A particle in a wavy disc with the harmonics 1, 5 and 6

A hard wall follows (ρ cos t, ρ sin t), with ρ = 1 + 0.4 cos t + 0.05 cos 5t − 0.02 cos 6t. Bound the lowest eigenvalue λ of the continuum −∇² inside.

Bounds, including those on the sums u and v, are rounded outwards (lower ones down, upper ones up). Percentages come from the printed bounds.

The area is 1.08145π, so Faber–Krahn gives λ ≥ 5.347. In polar coordinates, these two sums solve −∇²ψ = k²ψ exactly, for k = 2.26 and 2.38:

u = J₀(2.26r) + 0.89 J₁(2.26r) cos θ + 0.16 J₂(2.26r) cos 2θ − 0.11 J₃(2.26r) cos 3θ + 0.28 J₄(2.26r) cos 4θ + 1.8 J₅(2.26r) cos 5θ − 4.5 J₆(2.26r) cos 6θ
v = J₀(2.38r) + 1.3 J₁(2.38r) cos θ + 0.08 J₂(2.38r) cos 2θ + 0.04 J₃(2.38r) cos 3θ + 0.2 J₄(2.38r) cos 4θ + 1.4 J₅(2.38r) cos 5θ − 3.1 J₆(2.38r) cos 6θ

Along the part of the wall that symmetry doesn't repeat, with each term rounded to four decimals and left out if that gives zero:

t | r | u on the wall | v on the wall
0° | 1.430 | −0.3283 + 0.2212 + 0.0771 − 0.0383 + 0.0460 + 0.1054 − 0.0759 = 0.0072 | −0.3649 + 0.2312 + 0.0376 + 0.0150 + 0.0379 + 0.1009 − 0.0683 = −0.0106
15° | 1.399 | −0.3101 + 0.2376 + 0.0672 − 0.0262 + 0.0216 + 0.0250 = 0.0151 | −0.3508 + 0.2614 + 0.0330 + 0.0103 + 0.0179 + 0.0240 = −0.0042
30° | 1.323 | −0.2567 + 0.2641 + 0.0389 − 0.0183 − 0.0662 + 0.0504 = 0.0122 | −0.3063 + 0.3171 + 0.0194 − 0.0152 − 0.0638 + 0.0457 = −0.0031
45° | 1.247 | −0.1929 + 0.2538 + 0.0215 − 0.0305 − 0.0420 = 0.0099 | −0.2494 + 0.3222 − 0.0086 − 0.0256 − 0.0408 = −0.0022
60° | 1.205 | −0.1527 + 0.1933 − 0.0377 + 0.0284 − 0.0137 + 0.0256 − 0.0304 = 0.0128 | −0.2121 + 0.2513 − 0.0193 − 0.0114 − 0.0115 + 0.0249 − 0.0277 = −0.0058
75° | 1.152 | −0.0983 + 0.1083 − 0.0636 + 0.0183 + 0.0118 + 0.0406 = 0.0171 | −0.1604 + 0.1443 − 0.0328 − 0.0074 + 0.0100 + 0.0396 = −0.0067
90° | 1.020 | 0.0527 − 0.0664 + 0.0157 + 0.0121 = 0.0141 | −0.0118 − 0.0348 + 0.0134 + 0.0111 = −0.0221
105° | 0.848 | 0.2720 − 0.1338 − 0.0463 − 0.0090 + 0.0041 − 0.0100 = 0.0770 | 0.2131 − 0.1936 − 0.0247 + 0.0037 + 0.0035 − 0.0099 = −0.0079
120° | 0.755 | 0.3943 − 0.2573 − 0.0227 − 0.0095 − 0.0027 − 0.0030 − 0.0022 = 0.0969 | 0.3418 − 0.3780 − 0.0122 + 0.0039 − 0.0023 − 0.0030 − 0.0020 = −0.0518
135° | 0.753 | 0.3976 − 0.3636 − 0.0066 − 0.0053 + 0.0042 = 0.0263 | 0.3452 − 0.5344 + 0.0028 − 0.0046 + 0.0042 = −0.1868
150° | 0.717 | 0.4439 − 0.4407 + 0.0210 − 0.0022 + 0.0041 + 0.0016 = 0.0277 | 0.3944 − 0.6509 + 0.0113 − 0.0019 + 0.0040 + 0.0015 = −0.2416
165° | 0.601 | 0.5897 − 0.4590 + 0.0273 + 0.0036 + 0.0011 − 0.0005 = 0.1622 | 0.5507 − 0.6870 + 0.0149 − 0.0015 + 0.0010 − 0.0005 = −0.1224
180° | 0.530 | 0.6722 − 0.4430 + 0.0254 + 0.0036 + 0.0014 − 0.0011 − 0.0003 = 0.2582 | 0.6401 − 0.6673 + 0.0139 − 0.0015 + 0.0012 − 0.0011 − 0.0003 = −0.0150

A fine grid with a bound on the second derivative proves u ≥ 0.0071 and v ≤ −0.0019 on the whole wall. As v(0) = 1, a nodal domain of v lies inside, so λ ≤ 2.38² = 5.6644. If u were negative somewhere inside, that nodal domain would have the level 2.26², and so by Faber–Krahn an area of at least 1.132π. The area 1.08145π is too small. So u is positive, and by Barta λ ≥ 2.26² = 5.1076, which falls short of the first bound. Linear programs for the coefficients, which must leave a margin for the gaps in the grid, give:

highest order | lower | upper | gap/upper | time
0 | 2.82 | none found | – | 0.2 s
1 | 4.69 | 6.01 | 22% | 0.3 s
2 | 4.90 | 5.97 | 18% | 0.2 s
4 | 5.10 | 5.68 | 10% | 0.3 s
7 | 5.22 | 5.62 | 7.1% | 0.5 s
11 | 5.37 | 5.51 | 2.5% | 0.9 s
17 | 5.37 | 5.50 | 2.4% | 1.5 s

The best lower bound, 5.37, beats Faber–Krahn by 0.43%.